Sums of squares for the XXZ chain with three-spin hopping

Each site n ∈ ℤ has a spin ½, with Pauli matrices Xₙ, Yₙ, Zₙ, and

H = Σₙ [XₙXₙ₊₁ + YₙYₙ₊₁ + 0.25 (XₙZₙ₊₁Xₙ₊₂ + YₙZₙ₊₁Yₙ₊₂) − 0.5 ZₙZₙ₊₁].

Bound the ground-state energy per site, e, by writing H as a constant plus squares.

Bounds are rounded outwards (lower ones down, upper ones up), but values after ≈ are rounded to the nearest. Gaps come from the printed numbers.

Term by term, e ≥ −3. Anticommuting terms do better: (0.25X₁Z₂X₃ + X₂X₃ + Y₃Y₄ + 0.25Y₃Z₄Y₅)² = 2.125, which leaves −0.5Z₁Z₂, so e ≥ −0.5 − √2.125 ≥ −1.958.

A square A†A has a nonnegative mean, and a Pauli string's lies in [−1, 1]. Write ≃ for equality once summed over translates.
A = 4 + 4Y₂Y₃ − 2Z₂Z₃ + 2X₃X₄ + Y₁Z₂Y₃ + X₃Z₄X₅ has A†A = 42 + 16X₂X₃ + 32Y₂Y₃ − 16Z₂Z₃ + 16X₃X₄ + 8Y₁Z₂Y₃ + 8X₃Z₄X₅ ≃ 42 + 32X₁X₂ + 32Y₁Y₂ − 16Z₁Z₂ + 8X₁Z₂X₃ + 8Y₁Z₂Y₃.
The summand of H is then ≃ 0.03125 A†A − 1.3125, so e ≥ −1.3125.

A better choice:
B = 3 + 3X₁X₂ + 3Y₁Y₂ − 3Z₁Z₂ + Z₂Z₃ has B†B = 37 + 36X₁X₂ + 36Y₁Y₂ − 36Z₁Z₂ + 6Z₂Z₃ − 6Z₁Z₃ ≃ 37 + 36X₁X₂ + 36Y₁Y₂ − 30Z₁Z₂ − 6Z₁Z₃.
C = 10 + 8Y₂Y₃ − 2Z₂Z₃ + 8X₃X₄ − 2Z₃Z₄ + 3Y₁Z₂Y₃ + 3X₃Z₄X₅ has C†C = 254 + 32X₂X₃ + 160Y₂Y₃ − 40Z₂Z₃ + 160X₃X₄ + 32Y₃Y₄ − 40Z₃Z₄ + 8Z₂Z₄ + 60Y₁Z₂Y₃ + 60X₃Z₄X₅ ≃ 254 + 192X₁X₂ + 192Y₁Y₂ − 80Z₁Z₂ + 8Z₁Z₃ + 60X₁Z₂X₃ + 60Y₁Z₂Y₃.
The summand of H is then ≃ (1/180) B†B + (1/240) C†C − 91/72, so e ≥ −91/72 ≈ −1.2639.

Matrix-product states of bond dimension χ give e ≤ −1.149 (χ = 2), −1.162 (χ = 4), −1.163 (χ = 8) and −1.164 (χ = 16 to 32). From its unrounded means, the best has ⟨B†B⟩ = 1.8 and ⟨C†C⟩ = 21.6. With their weights these contribute 0.010 + 0.090 = 0.100, which up to rounding is its excess over −91/72. The best product state found has −1.028, which puts the correlation energy at about 0.136. Gaps to −1.164 below are fractions of that.

A semidefinite program finds the best squares built from all strings, of limited length, in a window of sites, with leftover terms of H bounded by their size:

most factors | most sites spanned | window | strings | e ≥ | gap | time
1 | 1 | 4 | 13 | −3 | 14× | 0.02 s
1 | 1 | 12 | 37 | −3 | 14× | 0.02 s
2 | 2 | 4 | 40 | −1.262 | 72% | 0.03 s
2 | 2 | 10 | 112 | −1.215 | 38% | 0.1 s
2 | 3 | 6 | 100 | −1.226 | 46% | 0.1 s
3 | 3 | 4 | 112 | −1.260 | 71% | 0.07 s
3 | 3 | 6 | 208 | −1.221 | 42% | 0.6 s
2 | 3 | 10 | 184 | −1.195 | 23% | 0.5 s
3 | 3 | 8 | 304 | −1.197 | 24% | 4 s
3 | 4 | 6 | 397 | −1.221 | 42% | 3 s

So −1.195 ≤ e ≤ −1.164. The lower bound comes from the row (2, 3, 10), by a separate certificate that is not printed. The row (2, 3, 10) falls from −1.195 to −1.213 when the squares may not use Zₙ anywhere, −1.205 without YₙXₙ₊₁, −1.205 without XₙYₙ₊₁, −1.204 without XₙXₙ₊₁, −1.204 without YₙYₙ₊₁, −1.202 without ZₙZₙ₊₁, −1.202 without the identity and −1.200 without XₙXₙ₊₂. Other strings, which it uses no more than these, were not tested.

uncertified mean | best row's optimum | trial state
XₙXₙ₊₁ | −0.585 | −0.587
YₙYₙ₊₁ | −0.585 | −0.570
XₙZₙ₊₁Xₙ₊₂ | −0.267 | −0.227
YₙZₙ₊₁Yₙ₊₂ | −0.267 | −0.218
ZₙZₙ₊₁ | −0.219 | −0.208
ZₙZₙ₊₂ | −0.039 | −0.028